Delsarte–Yudin bounds for 41 particles on a circle with the double-Gaussian potential exp(−4r²) − 0.5 exp(−12r²)

N = 41 classical particles lie on the unit circle in ℝ², and r is the chord between two. The energy E sums exp(−4r²) − 0.5 exp(−12r²) over all 820 pairs, and E₀ is its minimum. Particles may coincide.

Bounds are rounded outwards (lower ones down, upper ones up). Gaps and the slack on the trial come from the printed bounds.

Write exp(−4r²) − 0.5 exp(−12r²) as f(t), with t = x·y = 1 − r²/2. For a pair at the angle θ put P_k(t) = cos kθ. By the addition theorem, each structure factor S_k = 1 + (2/41) Σ_pairs P_k(t) is a sum of squares. For h = Σ c_k P_k,
E = 840.5 c₀ − 20.5 h(1) + Σ_pairs (f − h) + 20.5 Σ_(k≥1) c_k S_k,
so E₀ ≥ 840.5 c₀ − 20.5 h(1) if h ≤ f and c₁, c₂, … ≥ 0. Numerically f = 0.102 + 0.188 P₁ + 0.145 P₂ + 0.0908 P₃ + 0.0427 P₄ + 0.00920 P₅ − 0.00894 P₆ − 0.0156 P₇ − 0.0156 P₈ + … The negative P₆ term rules out h = f.

Linear programs find h, and interval arithmetic proves h ≤ f. The dual optimum (uncertified) gives a particle w partners at each contact point t, and its first negative S_k shows the least degree worth trying next.
degree | t (w) with w ≥ 0.01 | f(t) | lower bound | next S_k ≤ −0.002 (k ≤ 41) | seconds
1 | −0.025 (40) | 0.0003 | 0.2 | S₂ = −39 | 0.06
2 | −1 (13.5), 0.474 (26.5) | 1×10⁻⁷, 0.015 | 8.0 | S₃ = −39 | 0.04
3 | −0.711 (20.3), 0.685 (19.7) | 1×10⁻⁶, 0.08 | 32.2 | S₄ = −39 | 0.09
4 | −1 (8), −0.346 (15.7), 0.723 (13.9), 1 (2.4) | 1×10⁻⁷, 2×10⁻⁵, 0.108, 0.5 | 55.24 | S₅ = −31 | 0.07
5 | −0.888 (12.4), −0.153 (12), 0.675 (11.2), 1 (4.3) | 3×10⁻⁷, 0.0001, 0.074, 0.5 | 61.155 | S₆ = −11 | 0.06
7 | −1 (2.9), −0.841 (9.8), −0.178 (11.2), 0.638 (11.4), 1 (4.7) | 1×10⁻⁷, 4×10⁻⁷, 8×10⁻⁵, 0.055, 0.5 | 61.565 | S₉ = −13 | 0.04
9 | −0.923 (9.5), −0.711 (3.3), −0.179 (11), 0.635 (11.5), 1 (4.8) | 2×10⁻⁷, 1×10⁻⁶, 8×10⁻⁵, 0.054, 0.5 | 61.580 | S₁₀ = −7.6 | 0.09
12 | −0.901 (11.7), −0.223 (11.7), 0.623 (11.7), 1 (4.9) | 2×10⁻⁷, 6×10⁻⁵, 0.049, 0.5 | 61.597 | – | 0.08

The best of 300 descents puts the particles on 7 sites, to within r = 0.02: 6 sites holding 6 and 1 site holding 5. Pairs of sites lie at t = −0.913 (×3), −0.899 (×2), −0.884 (×2), −0.241 (×4), −0.208 (×2), −0.175 (×1), 0.616 (×5), 0.642 (×2). Its S_k start 0.0082, 0.011, 0.017, 0.032, 0.076, 0.31, 41, 0.12. Its verified energy gives 61.597 ≤ E₀ ≤ 61.760. Random positions average 84.05, so the correlation energy (the amount that the upper bound saves) is 22.29. Relative to the correlation energy, the gap is 276% at degree 1, 241% at 2, 133% at 3, 29% at 4, 2.7% at 5, 0.87% at 7, 0.81% at 9 and 0.73% at 12.

A short certificate is exactly
h = 0.085436 + 0.1577 P₁ + 0.12259 P₂ + 0.07828 P₃ + 0.03933 P₄ + 0.01402 P₅ + 0.00264 P₆,
with h ≤ f proved on 19 subintervals. It has h(1) = 0.499996 against f(1) = 0.5, so E₀ ≥ 61.559. Its slack on the trial is 0.201. From unrounded values, the S_k supply 72.8% of that, including S₁ (13.2%), S₂ (13.7%), S₃ (13.7%), S₄ (12.9%), S₅ (10.8%) and S₆ (8.5%). The table shares out the rest, assigning the trial's pairs to the nearest local minimum of f − h.
t | P₁, P₂, P₃, P₄, P₅, P₆ | f | h | pairs | share of slack
−1 | −1, 1, −1, 1, −1, 1 | 1×10⁻⁷ | −0.000004 | 0 | 0%
−0.841 | −0.841, 0.415, 0.144, −0.656, 0.96, −0.959 | 4×10⁻⁷ | −2×10⁻⁷ | 240 | 2.6%
−0.177 | −0.177, −0.937, 0.509, 0.757, −0.777, −0.482 | 0.000081 | 0.000061 | 240 | 7.2%
0.638 | 0.638, −0.186, −0.875, −0.931, −0.313, 0.532 | 0.055159 | 0.055156 | 240 | 17.2%
1 | 1, 1, 1, 1, 1, 1 | 0.500000 | 0.499996 | 100 | 0.2%

The same h gives E₀ ≥ 0.042718N² − 0.249998N for every N.
N | lower | trial's sites × occupancy | upper
39 | 55.224 | 1×7 + 2×6 + 4×5 | 55.995
40 | 58.348 | 5×6 + 2×5 | 58.654
41 | 61.559 | 6×6 + 1×5 | 61.760
42 | 64.8546 | 7×6 | 64.8950
43 | 68.235 | 1×7 + 6×6 | 68.449

Must particles come close? If all pairs have r ≥ r₀, h ≤ f is only needed there, and degree 41 gives E ≥ 61.742 for r₀ = 0.02 and E ≥ 62.491 for r₀ = 0.05. The last exceeds the upper bound, so every ground state has a pair with r < 0.05.